Quantum bond vibrations in a C₁₀H₈²⁻ skeleton with one four-membered ring and one seven-membered ring

In a Su–Schrieffer–Heeger model without Coulomb terms, 12 π electrons in all, each of spin ½, move on 10 carbon atoms, bonded along 1–2–3–4–5–6–7–8–9–10–2, 3–9. The one-electron matrix h has −t on each of the 11 bonds, and each t is the coordinate of its own untruncated oscillator, with the potential (t − 1)²/κ and the quantum ω. In units of an unstrained bond's hopping, κ = 0.5 and ω = 0.1. Enclose the ground energy E, counted from the free oscillators' zero-point energy.

Bounds are rounded outwards (lower ones down, upper ones up), and both terms of a bond's energy are rounded so as to lower it. The tables' gaps come from the printed numbers.

At t = 1, det(x + h) = x¹⁰ − 11x⁸ + 38x⁶ − 48x⁴ − 2x³ + 19x² + 2x − 1. The occupied Hückel levels are −2.408, −1.674, −1.315, −0.824, −0.191, 0.338, which before rounding give −12.147. A Lewis structure that doubles 1–2, 3–4, 5–6, 7–8, at t = 1.5, gives E ≤ −4·2.5 = −10.

At any geometry the electrons' energy is at least −tr|X| + 2μ, with X = h − μ, and tr|X| ≤ tr(A + XA⁻¹X)/2 for every matrix A > 0. That is quadratic in the t's, so H lies above a set of softened harmonic oscillators. For μ = 0 and a diagonal A, each atom adds −A/2. A bond gains −ct², with c the mean of 1/A on its two atoms, and its ground energy is −c/(1 − κc) + (ω/2)(√(1 − κc) − 1).
A = 2, as in McClelland's bound, gives E ≥ −10·1 − 11(0.6667 + 0.0067) = −17.4074. Better, take A = 1.4 on the one atom with one bond, 1.9 on the six atoms with two bonds and 2.3 on the three atoms with three bonds:
one bond of type 1–3: c = 185/322, 1 − κc = 459/644, energy −0.8062 − 0.0078
four bonds of type 2–2: c = 10/19, 1 − κc = 14/19, energy −0.7143 − 0.0071
four bonds of type 2–3: c = 210/437, 1 − κc = 332/437, energy −0.6326 − 0.0065
two bonds of type 3–3: c = 10/23, 1 − κc = 18/23, energy −0.5556 − 0.0058
So E ≥ −(1·1.4 + 6·1.9 + 3·2.3)/2 − 1·0.814 − 4·0.7214 − 4·0.6391 − 2·0.5614 = −17.2288.

From above, relaxing the bonds to t = 1 + κp, with p the bond order, moves the levels to −3.01, −2.16, −1.75, −1.08, −0.25, 0.38, at an elastic cost of 1.810. From the unrounded levels, that determinant gives E ≤ −13.940, and mixing in states with one phonon and one electron–hole pair gives E ≤ −13.979 (20 ms). The unrounded levels' HOMO–LUMO gap goes from 0.352 to 0.627. The tables give upper minus lower bound relative to the upper bound's gain over Hückel, here 1.832. The choice A = |X|, with μ at the Fermi level, makes the inequality exact at one geometry. At the relaxed one its diagonal is 1.22, 2.05, 1.83, 1.72, 1.69, 1.71, 1.72, 1.66, 1.96, 1.57. The first two rows are worked above, and each later bound is a separate certificate with a full matrix A.
A | E ≥ | gap
a number | −17.4074 | 187%
by number of bonds | −17.2288 | 177%
|X| with every t ≈ 1.28 | no bound: the oscillators are unstable | undefined
|X| at the relaxed geometry | −14.129 | 8.2%
optimized (20 ms) | −14.118 | 7.6%

At the relaxed geometry the comparison potential touches the true one and is convex, so for classical nuclei that geometry is the global minimum (to 10⁻⁶ in energy). The optimized A leaves frequencies of 0.51, 0.53, 0.60, 0.62, 0.66, 0.68, 0.73, 0.78, 0.80, 0.84, 0.87 times ω. Against the determinant it loses 0.178, 5.1% of that in the potential's minimum and 94.9% in zero-point energy, while the phonon admixture gains 0.039. Uncertified:
bonds | Hückel p | relaxed t | mean t in the lower bound
1–2 | 0.66 | 1.34 | 1.34
2–3 | 0.48 | 1.24 | 1.22
2–10 | 0.43 | 1.21 | 1.21
3–4 | 0.60 | 1.30 | 1.30
3–9 | 0.23 | 1.09 | 1.11
4–5 | 0.67 | 1.34 | 1.33
5–6, 7–8 | 0.50 | 1.24 | 1.25
6–7 | 0.73 | 1.38 | 1.35
8–9 | 0.65 | 1.33 | 1.31
9–10 | 0.63 | 1.33 | 1.31

one change | range of relaxed t | E ≥, relaxed A | E ≥, optimized A | E ≤ | gap
ω = 0.03 | as above | −13.998 | −13.996 | −13.953 | 2.4%
ω = 0.3 | as above | −14.506 | −14.430 | −14.042 | 20%
ω = 0.5 | as above | −14.882 | −14.708 | −14.092 | 32%
ω = 1 | as above | −15.823 | −15.318 | −14.186 | 56%
κ = 0.1 | 1.02 to 1.07 | −12.548 | −12.547 | −12.512 | 9.6%
κ = 0.2 | 1.04 to 1.15 | −12.945 | −12.942 | −12.878 | 8.8%
κ = 0.3 | 1.06 to 1.22 | −13.341 | −13.336 | −13.245 | 8.3%
κ = 1.2 | 1.16 to 1.95 | unstable | −16.878 | −16.567 | 7.0%
κ = 1.5 | 1.17 to 2.21 | unstable | −18.102 | −17.686 | 7.5%